Two-electron density-matrix bounds for the nitronium ion (NO₂⁺), (16e, 12o)

The model geometry is linear, with these bond lengths in Å: each N–O 1.11. H is the Coulomb Hamiltonian of 16 electrons in the 12 natural orbitals of a ¹Ag CASSCF/def2-TZVP solution, with 3 inner orbitals (2 ag, 1 b₁u) kept full. This finite model is defined by its integrals in double precision, and its lower bounds say nothing about the continuum.

Orbitals (D2h labels; main atomic weights):
1 (b₁u): mainly s (σ); O 2s 79%, N 2p 15%
2 (ag): mainly s (σ); O 2s 89%, N 2s 9%
3 (ag): σ(N–O); O 2p 58%, N 2s 38%
4 (b₂u), 5 (b₃u): π(N–O); N 2p 52%, O 2p 46%
6 (b₁u): σ(N–O); O 2p 61%, N 2p 36%
7 (b₂g), 8 (b₃g): nonbonding π; O 2p 99%
9 (b₂u), 10 (b₃u): π*(N–O); O 2p 50%, N 2p 48%
11 (ag): σ*(N–O); N 2s 49%, O 2p 37%
12 (b₁u): σ*(N–O); N 2p 41%, O 2p 30%

The determinant Φ with occupations |222222220000⟩ lies at −203.7679 hartree. E is H's lowest singlet eigenvalue, in millihartree (mEh) from there, and −E will be called the correlation energy. How closely does each positivity condition bound E, and what does it forbid?

Energy bounds are rounded outwards (lower ones down, upper ones up). The gaps and percentages that follow come from the printed numbers, and are rounded down where marked ≥.

⟨H⟩ is linear in the one- and two-electron density matrices (the moments), so its minimum under conditions that every state obeys is a lower bound, here certified in interval arithmetic. The minimizing moments are called the optimum. With annihilators a, occupations n = a†a and their total N, ⟨B†B⟩ ≥ 0 for any linear combination B of monomials aa (D), a†a† (Q) or a†a (G). For aaa (T1) or a†aa (T2), the three-electron terms cancel in ⟨B†B + BB†⟩ ≥ 0. The moments are spin-invariant, and obey the sum rules ⟨X(N − 16)⟩ = ⟨XS_z⟩ = 0 for X = 1 or a†a. So the 16 electrons form 36 singlet and 84 triplet pairs, and the 8 holes 10 and 18. The 858 distinct moments fill blocks of these sizes.
operators | Ag | B₁g | B₂g | B₃g | Au | B₁u | B₂u | B₃u
D, Q, spin 0 | 20 | 5 | 9 | 9 | 4 | 13 | 9 | 9
D, Q, spin 1 | 8 | 5 | 9 | 9 | 4 | 13 | 9 | 9
G, spin 0 | 28 | 10 | 18 | 18 | 8 | 26 | 18 | 18
G, spin 1 | 28 | 10 | 18 | 18 | 8 | 26 | 18 | 18
T1, spin 1/2 | 89 | 54 | 71 | 71 | 54 | 89 | 72 | 72
T1, spin 3/2 | 28 | 27 | 30 | 30 | 27 | 28 | 25 | 25
T2, spin 1/2 | 270 | 162 | 214 | 214 | 162 | 270 | 218 | 218
T2, spin 3/2 | 117 | 81 | 101 | 101 | 81 | 117 | 97 | 97

H couples Φ by V = 288 mEh to a function with occupations |222222111100⟩ that lies Δ = 1255 above it, so those two alone reach about Δ/2 − √(V² + Δ²/4) = −63. Full CI (9,189 ¹Ag functions) gives a state Ψ with the leading weights |222222220000⟩ 0.885, |222222111100⟩ 0.025, |222222202000⟩ 0.012, |222222020200⟩ 0.012, |222112221100⟩ 0.0068, |222221211010⟩ 0.0061 and occupations 1.998, 1.998, 1.980, 1.971, 1.971, 1.969, 1.934, 1.934, 0.096, 0.096, 0.037, 0.017. Ψ proves E ≤ −259.946 and is numerically exact, so a lower bound's gap to that is its own slack. Among cheaper upper bounds, CISD (95 functions) gives −226, CISDT (555 functions) gives −242.8 and CISDTQ (2,199 functions) gives −257.6.

In the ladder, Pauli caps each spin orbital at one electron. An eigenvalue is the least value of a condition's mean square over B with coefficients of norm 1, and the last column has those below −10⁻⁵ of the next two conditions, at each optimum.
conditions | E ≥ | gap | gap over −E | seconds | eigenvalues
D | −35884 | 35624.054 | 13704% | 0.5 | Q −6.9, G −56
D+Pauli | −27066 | 26806.054 | 10312% | 0.5 | Q −1.0, G −14
DQ | −1884 | 1624.054 | 625% | 0.5 | G −2.1, T1 −0.43
DG | −356.7 | 96.754 | 37% | 0.7 | Q −0.11, T1 −0.10
DQG | −292.1 | 32.154 | 12% | 0.8 | T1 −0.0062, T2 −0.0094
DQG+T1 | −285.5 | 25.554 | 9.8% | 2.4 | T2 −0.0080
DQG+T2 | −261.877 | 1.931 | 0.74% | 18 | –
DQG+T1+T2 | −261.877 | 1.931 | 0.74% | 21 | –

D alone lets orbital 2 [mainly s (σ)] hold 5.25 electrons, and Pauli closes 25% of the D gap.

The D+Pauli optimum violates Q, for example on orbitals 7, 8 [nonbonding π]. For B = a†₇↑a†₈↑, B†B = (1−n₇↑)(1−n₈↑) = 1 − n₇↑ − n₈↑ + n₇↑n₈↑ has the mean 0.007 in Ψ, but −1.000 in that optimum. In all, Q closes 94% of the D+Pauli gap. Imposing this inequality alone gives E ≥ −27032, or 0.1% of the gain from Q. All of Q on these 2 orbitals gives E ≥ −27014, or 0.2% of that gain.

The DQ optimum violates G, for example on orbitals 3, 6 [σ(N–O)] and 11, 12 [σ*(N–O)]. Take B₁ = a†₆↑a₃↑ and B₂ = a†₁₁↓a₁₂↓.
rounded mean of | Ψ | DQ
B₁†B₁ = n₃↑(1−n₆↑) = n₃↑ − n₃↑n₆↑ | 0.015 | 0.209
B₂†B₂ = (1−n₁₁↓)n₁₂↓ = n₁₂↓ − n₁₁↓n₁₂↓ | 0.008 | 0.030
B₁†B₂ = a†₃↑a₆↑a†₁₁↓a₁₂↓ = a†₃↑a†₁₁↓a₁₂↓a₆↑ | −0.002 | −0.264
In the last column the cross term's size exceeds the Cauchy–Schwarz limit √(0.209×0.030) = 0.079. For B = B₁ + B₂, ⟨B†B⟩ = 0.209 + 0.030 − 2×0.264 = −0.289, against 0.019 in Ψ. In all, G closes 98% of the DQ gap. Imposing this 2×2 block alone gives E ≥ −1879, or 0.3% of the gain from G. All of G on these 4 orbitals gives E ≥ −1855, or 1.8% of that gain.

Q closes 67% of the DG gap. Its eigenvalue −0.11 at that optimum belongs to B = 0.50 a†₇↑a†₇↓ + 0.50 a†₈↑a†₈↓ + 0.27 a†₄↑a†₄↓ + 0.27 a†₅↑a†₅↓ + 0.26 a†₃↑a†₃↓ + …

The DQG optimum violates T1, for example on orbitals 6 [σ(N–O)] and 11, 12 [σ*(N–O)]. For B = a₁₂↑a₁₁↑a₆↑ (braces are anticommutators), {B†, B} = n₆↑n₁₁↑n₁₂↑ + (1−n₆↑)(1−n₁₁↑)(1−n₁₂↑) = 1 − n₆↑ − n₁₁↑ − n₁₂↑ + n₆↑n₁₁↑ + n₆↑n₁₂↑ + n₁₁↑n₁₂↑ has the rounded mean 0.000 in Ψ, but −0.002 in that optimum. In all, T1 closes 21% of the DQG gap. Imposing this inequality alone gives E ≥ −291.6, or 7.6% of the gain from T1. All of T1 on these 3 orbitals gives E ≥ −291.6, or 7.6% of that gain.

The DQG optimum violates T2, for example on orbitals 6 [σ(N–O)] and 11, 12 [σ*(N–O)]. Take B₁ = a†₆↓a₁₂↑a₁₁↑ and B₂ = a†₁₁↓a₁₂↑a₆↑.
rounded mean of | Ψ | DQG
{B₁†, B₁} = (1−n₆↓)n₁₁↑n₁₂↑ + n₆↓(1−n₁₁↑)(1−n₁₂↑) = n₆↓ − n₆↓n₁₁↑ − n₆↓n₁₂↑ + n₁₁↑n₁₂↑ | 0.9628 | 0.9650
{B₂†, B₂} = n₆↑(1−n₁₁↓)n₁₂↑ + (1−n₆↑)n₁₁↓(1−n₁₂↑) | 0.0035 | 0.0006
{B₁†, B₂} = −[n₁₂↑ + (1−n₁₂↑)]a†₁₁↑a†₁₁↓a₆↓a₆↑ = −a†₁₁↑a†₁₁↓a₆↓a₆↑ | 0.0381 | 0.0534
In the last column the cross term's size exceeds the Cauchy–Schwarz limit √(0.9650×0.0006) = 0.0241. For B = B₁ − 12B₂, ⟨B†B + BB†⟩ = 0.9650 + 144×0.0006 − 24×0.0534 = −0.2302, against 0.5524 in Ψ. In all, T2 closes 94% of the DQG gap. Imposing this 2×2 block alone gives E ≥ −291.8, or 1.0% of the gain from T2. All of T2 on these 3 orbitals gives E ≥ −291.7, or 1.3% of that gain.

The DQG+T1 optimum violates T2, for example on orbitals 4, 5 [π(N–O)], 7, 8 [nonbonding π] and 9, 10 [π*(N–O)]. Take B₁ = a†₉↓a₁₀↑a₅↑, B₂ = a†₄↓a₁₀↑a₅↑ and B₃ = a†₈↓a₁₀↑a₇↑.
rounded mean of | Ψ | DQG+T1
{B₁†, B₁} = n₅↑(1−n₉↓)n₁₀↑ + (1−n₅↑)n₉↓(1−n₁₀↑) = n₉↓ − n₅↑n₉↓ + n₅↑n₁₀↑ − n₉↓n₁₀↑ | 0.0239 | 0.0250
{B₂†, B₂} = (1−n₄↓)n₅↑n₁₀↑ + n₄↓(1−n₅↑)(1−n₁₀↑) | 0.0021 | 0.0034
{B₃†, B₃} = n₇↑(1−n₈↓)n₁₀↑ + (1−n₇↑)n₈↓(1−n₁₀↑) | 0.0015 | 0.0017
{B₁†, B₂} = −[n₅↑n₁₀↑ − (1−n₅↑)(1−n₁₀↑)]a†₄↓a₉↓ = (1 − n₅↑ − n₁₀↑)a†₄↓a₉↓ | 0.0038 | 0.0045
{B₁†, B₃} = −[n₁₀↑ + (1−n₁₀↑)]a†₅↑a†₈↓a₉↓a₇↑ = −a†₅↑a†₈↓a₉↓a₇↑ | 0.0039 | 0.0057
{B₂†, B₃} = [n₁₀↑ + (1−n₁₀↑)]a†₅↑a†₈↓a₇↑a₄↓ = a†₅↑a†₈↓a₇↑a₄↓ | 0.0008 | −0.0015
For B = B₁ − 2B₂ − 3B₃, the last column gives ⟨B†B + BB†⟩ = 0.0250 + 4×0.0034 + 9×0.0017 − 4×0.0045 − 6×0.0057 − 12×0.0015 = −0.0163, against 0.0168 in Ψ. In all, T2 closes 92% of the DQG+T1 gap. Imposing this 3×3 block alone gains next to nothing. All of T2 on these 6 orbitals gives E ≥ −284.1, or 5.9% of the gain from T2.

The optima's moments, here and above, are uncertified. In this selection, n with no arrow counts both spins, and S is an orbital's spin.
rounded mean of | Ψ | DQG+T1+T2 | DQG+T1 | DQG | DQ
n₁ | 1.998 | 1.998 | 1.996 | 1.996 | 1.873
n₂ | 1.998 | 1.997 | 1.996 | 1.996 | 1.828
n₃ | 1.980 | 1.979 | 1.975 | 1.973 | 1.584
n₄, n₅ | 1.971 | 1.970 | 1.964 | 1.964 | 1.782
n₆ | 1.969 | 1.969 | 1.969 | 1.968 | 1.425
n₇, n₈ | 1.934 | 1.932 | 1.923 | 1.920 | 1.370
n₉, n₁₀ | 0.096 | 0.099 | 0.113 | 0.116 | 0.736
n₁₁ | 0.037 | 0.038 | 0.045 | 0.046 | 1.085
n₁₂ | 0.017 | 0.017 | 0.020 | 0.021 | 0.428
a†₁₀↑a†₁₀↓a₇↓a₇↑ | −0.109 | −0.110 | −0.126 | −0.128 | −0.405
a†₉↑a†₉↓a₄↓a₄↑ | −0.066 | −0.066 | −0.080 | −0.078 | −0.098
a†₁₁↑a†₁₁↓a₆↓a₆↑ | −0.038 | −0.039 | −0.048 | −0.053 | −0.131
S₇·S₁₀ | −0.025 | −0.025 | −0.024 | −0.024 | 0.128
S₄·S₉ | −0.010 | −0.009 | −0.008 | −0.008 | −0.071

So −261.877 ≤ E ≤ −259.946. CISD provably holds at least 226/292.1 ≥ 77.3% of the correlation energy by DQG, and 226/261.877 ≥ 86.3% by DQG+T1+T2.